Pairing of 26 active spin-½ atoms in shells of a 2:1 oblate trap: quasi-spin bounds

The model keeps six levels at ε = 0, 1, 2, 3, 4, 5 (in model units), with room for Ω = 1, 2, 4, 6, 9, 12 time-reversed pairs. All 26 spin-½ atoms are paired (seniority 0). With p_j pairs in level j, and S₊ = Σ S_j₊ creating a pair in any state,
H = 2 p₂ + 4 p₃ + 6 p₄ + 8 p₅ + 10 p₆ − G S₊S₋, G = 0.08.
Bound the lowest energy E in this sector.

Bounds are rounded outwards (lower ones down, upper ones up), and the terms that go into them to the safe side. Gaps come from the printed numbers, unless stated otherwise.

The levels are quasi-spins 1/2, 1, 2, 3, 9/2, 6, with S_j₊S_j₋ = p_j(Ω_j − p_j + 1). The Fermi sea p = (1, 2, 4, 6, 0, 0) gives E ≤ 56 − 0.08·(1·1 + 2·1 + 4·1 + 6·1) = 54.96. The total quasi-spin is ≤ 17, so its Casimir gives S₊S₋ ≤ 13·22 = 286 and E ≥ 56 − 0.08·286 = 33.12. The state φ that attains 286 fills each level to 13/34, and has energy (13/34)·248 − 22.88 ≤ 71.944.

Schur complement. The state φ draws 13 of 34 places without replacement, so its energy variance is (13·21/33)·[2064/34 − (248/34)²] ≤ 62.0598. Orthogonal to φ the quasi-spin is ≤ 16, so S₊S₋ ≤ 12·21 and H ≥ 56 − 0.08·252 = 35.84. With φ's energy rounded down, the lower root of (71.9435 − E)(35.84 − E) = 62.0598 gives E ≥ 34.195.

Two-level pieces. Write H as a sum of five pieces, each with one step of the spectrum and a share of G, so that E is at least the sum of their minima. With q pairs above level k, a piece is tridiagonal in q, for two quasi-spins that Perron–Frobenius makes maximal.
k | piece | quasi-spins | q | lowest ≥
1 | 2 q − 0.0008 S₊S₋ | 1/2, 33/2 | 12 to 13 | 23.7879
2 | 2 q − 0.0008 S₊S₋ | 3/2, 31/2 | 10 to 13 | 19.8213
3 | 2 q − 0.0176 S₊S₋ | 7/2, 27/2 | 6 to 13 | 9.3621
4 | 2 q − 0.0432 S₊S₋ | 13/2, 21/2 | 0 to 13 | −1.9163
5 | 2 q − 0.0176 S₊S₋ | 11, 6 | 0 to 12 | −2.5599
Piece 1 has diagonal (23.788, 25.7816) and off-diagonal −0.0008·(√273). Shifted by −23.7879, its pivots are 0.000100, 0.25 > 0.
Piece 2 has diagonal (19.8216, 21.812, 23.8056, 25.8024) and off-diagonal −0.0008·(√693, √960, √741). Shifted by −19.8213, its pivots are 0.000300, 0.512, 3.98, 6.0 > 0.
Piece 3 has diagonal (9.5536, 11.2016, 12.92, 14.7088, 16.568, 18.4976, 20.4976, 22.568) and off-diagonal −0.0176·(√1029, √1920, √2565, √2880, √2805, 48, √1365). Shifted by −9.3621, its pivots are 0.192, 0.175, 0.160, 0.389, 4.91, 8.96, 11.1, 13 > 0.
Summing all five, E ≥ 48.495.

Cauchy–Schwarz. Here the hole ordering S₊S₋ = S₋S₊ − 8 does better. With weights w = 0.011, 0.03, 0.097, 0.23, 0.337, 0.295 of sum 1, S₋S₊ ≤ Σ S_j₋S_j₊/w_j, so H ≥ Σ f_j(p_j) + 0.64 with convex f_j:
f₁ = −(0.08/0.011)(p + 1)(1 − p), increments 7.273
f₂ = 2 p − (0.08/0.03)(p + 1)(2 − p), increments 2.000, 7.333
f₃ = 4 p − (0.08/0.097)(p + 1)(4 − p), increments 2.351, 4.000, 5.649, 7.299
f₄ = 6 p − (0.08/0.23)(p + 1)(6 − p), increments 4.609, 5.304, 6.000, 6.696, 7.391, 8.087
f₅ = 8 p − (0.08/0.337)(p + 1)(9 − p), increments 6.338, 6.813, 7.288, 7.763, …, 10.136
f₆ = 10 p − (0.08/0.295)(p + 1)(12 − p), increments 7.288, 7.831, 8.373, 8.915, …, 13.254
The 13 smallest increments end at 7.288 (next: 7.299) and give p = (1, 1, 3, 4, 3, 1), so E ≥ 0 − 3.3334 + 8.701 + 20.5217 + 18.3026 + 4.0338 + 0.64 ≥ 48.865.

Barta. No off-diagonal element of H is positive, so E is at least the least local energy Hψ/ψ of any ψ > 0. With the amplitude Π x_j^p_j on each placement of the 13 pairs, Hψ/ψ = Σ 2ε_j p_j − G[13 + (Σ p_j/x_j)(Σ (Ω_j − p_j) x_j)]. For x = 1, 0.876, 0.724, 0.519, 0.186, 0.135, the five lowest of the 1,525 fillings p and the highest are
(0, 0, 0, 0, 9, 4): 112 − 0.08·(13 + 78.0168·9.842) ≥ 49.532
(1, 0, 0, 0, 9, 3): 102 − 0.08·(13 + 71.60932·8.977) ≥ 49.533
(1, 2, 0, 0, 9, 1): 86 − 0.08·(13 + 59.0777·7.495) ≥ 49.537
(1, 2, 4, 0, 6, 0): 68 − 0.08·(13 + 41.0661·5.292) ≥ 49.574
(1, 2, 4, 6, 0, 0): 56 − 0.08·(13 + 20.3687·3.294) ≥ 49.592
(0, 0, 1, 6, 0, 6): 100 − 0.08·(13 + 57.3864·7.408) ≥ 64.950
So E ≥ 49.532.

The projected BCS state (S₁₊ + 0.72 S₂₊ + 0.45 S₃₊ + 0.2 S₄₊ + 0.066 S₅₊ + 0.034 S₆₊)¹³|0⟩/13! has a squared norm of about 8.06×10⁻¹¹, the t¹³ coefficient of (1 + t) (1 + 0.5184 t)² (1 + 0.2025 t)⁴ (1 + 0.04 t)⁶ (1 + 0.004356 t)⁹ (1 + 0.001156 t)¹². It has ⟨p⟩ ≈ 0.984, 1.94, 3.70, 4.17, 1.58, 0.625 and, from unrounded values, Σ 2ε_j⟨p_j⟩ ≤ 62.61352 and ⟨S₊S₋⟩ ≥ 124.67243, so E ≤ 62.61352 − 0.08·124.67243 ≤ 52.6398. Barta's least and greatest local energies Hψ/ψ for a converged ψ > 0 (1,525 components, 60 ms) give 52.5900 ≤ E ≤ 52.5901, with ⟨p⟩ ≈ 0.984, 1.94, 3.70, 4.24, 1.53, 0.601. That upper bound is a gain of 2.3699 on the sea, of which this projected state misses 2.1%.

The column G = 0.08 gives the gap from each lower bound above to 52.5901, as a share of that gain. The other two use their own gains, and retuned, unrounded bounds.
method | G = 0.02 | G = 0.08 | G = 0.32 | time
Casimir | 15585% | 822% | 61% | <1 ms
Schur | 18121% | 776% | 44% | <1 ms
two-level pieces | 143% | 173% | 6.9% | 0.2 s
Cauchy–Schwarz | 1371% | 157% | 44% | 0.1 s
Barta | 811% | 129% | 4.2% | 80 ms